Free energy of a spin-1 Heisenberg cluster of seven sites

Quantum spins a, b, c, d, e, f, g of size 1 have H = ΣJ S·S′ = a·b + a·e + b·c + c·d + c·f + d·g + e·f + f·g. With ħ and Boltzmann's constant 1, bound F = −T ln Z at T = 2.

Bounds are rounded outwards (lower ones down, upper ones up), and the gaps between them come from the printed numbers.

There are 3⁷ = 2187 states. With X = S(S + 1) = 2, the means mₙ of Hⁿ over them are m₁ = 0, m₂ = ΣJ²XX′/3 = (8×2²)/3 = 32/3 and, with no triangles, m₃ = −ΣJ³XX′/6 = −(8×2²)/6 = −16/3. Exact integer traces give the next ones as 944/3, −12200/27, 42440/3, −990304/27.

Adding angular momenta, b·(a + c) ≥ −3, e·(a + f) ≥ −3, d·(c + g) ≥ −3 and f·(c + g) ≥ −3, so H ≥ −12. Parallel spins give the ceiling 8.

Z/2187 is the mean over the spectrum of φ(x) = exp(−(1/2)x), whose derivatives alternate in sign. A Gauss, Radau or Lobatto rule replaces the spectrum by a few weighted nodes with the same first K moments. It fixes none, one or both of those two ends as nodes, and the others are the roots of an orthogonal polynomial. By Hermite's remainder it overestimates Z if it has a node at −12, and otherwise underestimates it.
K = 2: Radau gives (2/29) φ(−12) + (27/29) φ(8/9) ≈ 27.82 + 0.60, so F ≥ −22.075.
   Radau gives (6/7) φ(−4/3) + (1/7) φ(8) ≈ 1.669 + 0.003, so F ≤ −16.408.
K = 3: Lobatto gives (86/2775) φ(−12) + 0.8747 φ(−7/16) + (191/2025) φ(8) ≈ 12.50 + 1.09 + 0.002, so F ≥ −20.600.
   Gauss, from the roots of 6x² + 3x − 64, gives 0.4618 φ((−3 − √1545)/12) + 0.5382 φ((−3 + √1545)/12) ≈ 2.692 + 0.119, so F ≤ −17.447.
K = 4: Radau, from the roots of 191x² − 239x − 1740, gives 0.0103847 φ(−12) + 0.5750 φ(−2.457) + 0.4146 φ(3.708) ≈ 4.189 + 1.964 + 0.065, so F ≥ −19.036.
   Radau, from the roots of 43x² + 133x − 310, gives 0.2946 φ(−4.645) + 0.6630 φ(1.552) + (223/5259) φ(8) ≈ 3.005 + 0.305 + 0.001, so F ≤ −17.775.
K = 5: Lobatto, from the roots of 38574x² + 53954x − 306685, gives 0.00509058 φ(−12) + 0.398466 φ(−3.6045) + 0.565078 φ(2.2058) + 0.0313653 φ(8) ≈ 2.0537 + 2.4160 + 0.1876 + 0.0006, so F ≥ −18.458.
   Gauss, from the roots of x³ + 1.199x² − 28.90x − 7.454, gives 0.15395 φ(−5.890) + 0.63017 φ(−0.2558) + 0.21588 φ(4.947) ≈ 2.927 + 0.716 + 0.018, so F ≤ −17.976.
K = 6: Radau, from the roots of x³ − 1.20515x² − 25.8925x + 14.4460, gives 0.002374 φ(−12) + 0.239087 φ(−4.80676) + 0.60373 φ(0.55026) + 0.1548 φ(5.462) ≈ 0.958 + 2.644 + 0.459 + 0.010, so F ≥ −18.189.
   Radau, from the roots of x³ + 4.9588x² − 17.271x − 34.561, gives 0.088629 φ(−6.7577) + 0.52003 φ(−1.534) + 0.37154 φ(3.333) + 0.019797 φ(8) ≈ 2.600 + 1.120 + 0.070 + 0.0004, so F ≤ −18.045.

Twenty traces took 4 s. Gaps are relative to −T ln 2187 − F, which is 2.70 at the last row's midpoint, and K = 11 is skipped.
K | F ≥ | F ≤ | gap
6 | −18.189 | −18.045 | 5.3%
7 | −18.111 | −18.071 | 1.5%
8 | −18.0895 | −18.0795 | 0.37%
9 | −18.0837 | −18.0815 | 0.081%
10 | −18.08254 | −18.08207 | 0.017%
12 | −18.082216 | −18.082200 | 0.00059%
13 | −18.0822061 | −18.0822037 | 8.9×10⁻⁵%
For the lower bound at K = 6, the bond-by-bond floor −16 gives −18.370, and the floor −10.21 from a certified diagonalization gives −18.139.

The susceptibility has χT = tr M²e^(−H/T)/Z, with M = ΣSᶻ. The same rules bound that trace, on the spectrum weighted by M², and it is divided by the opposite bound on Z. The mean of M² over all states is ΣX/3 = 14/3, that of M²H is (2/9)ΣJXX′ = 64/9, and higher powers of H give 1600/27, 1840/9, 151024/81, 2042768/243. With K = 12:
T | F ≥ | F ≤ | χT ≥ | χT ≤
8 | −62.201 | −62.200 | 3.850 | 3.851
4 | −32.130 | −32.129 | 3.173 | 3.174
2 | −18.083 | −18.082 | 2.177 | 2.178
1 | −12.491 | −12.481 | 1.14 | 1.18
1/2 | −11.15 | −10.68 | 0.19 | 2.25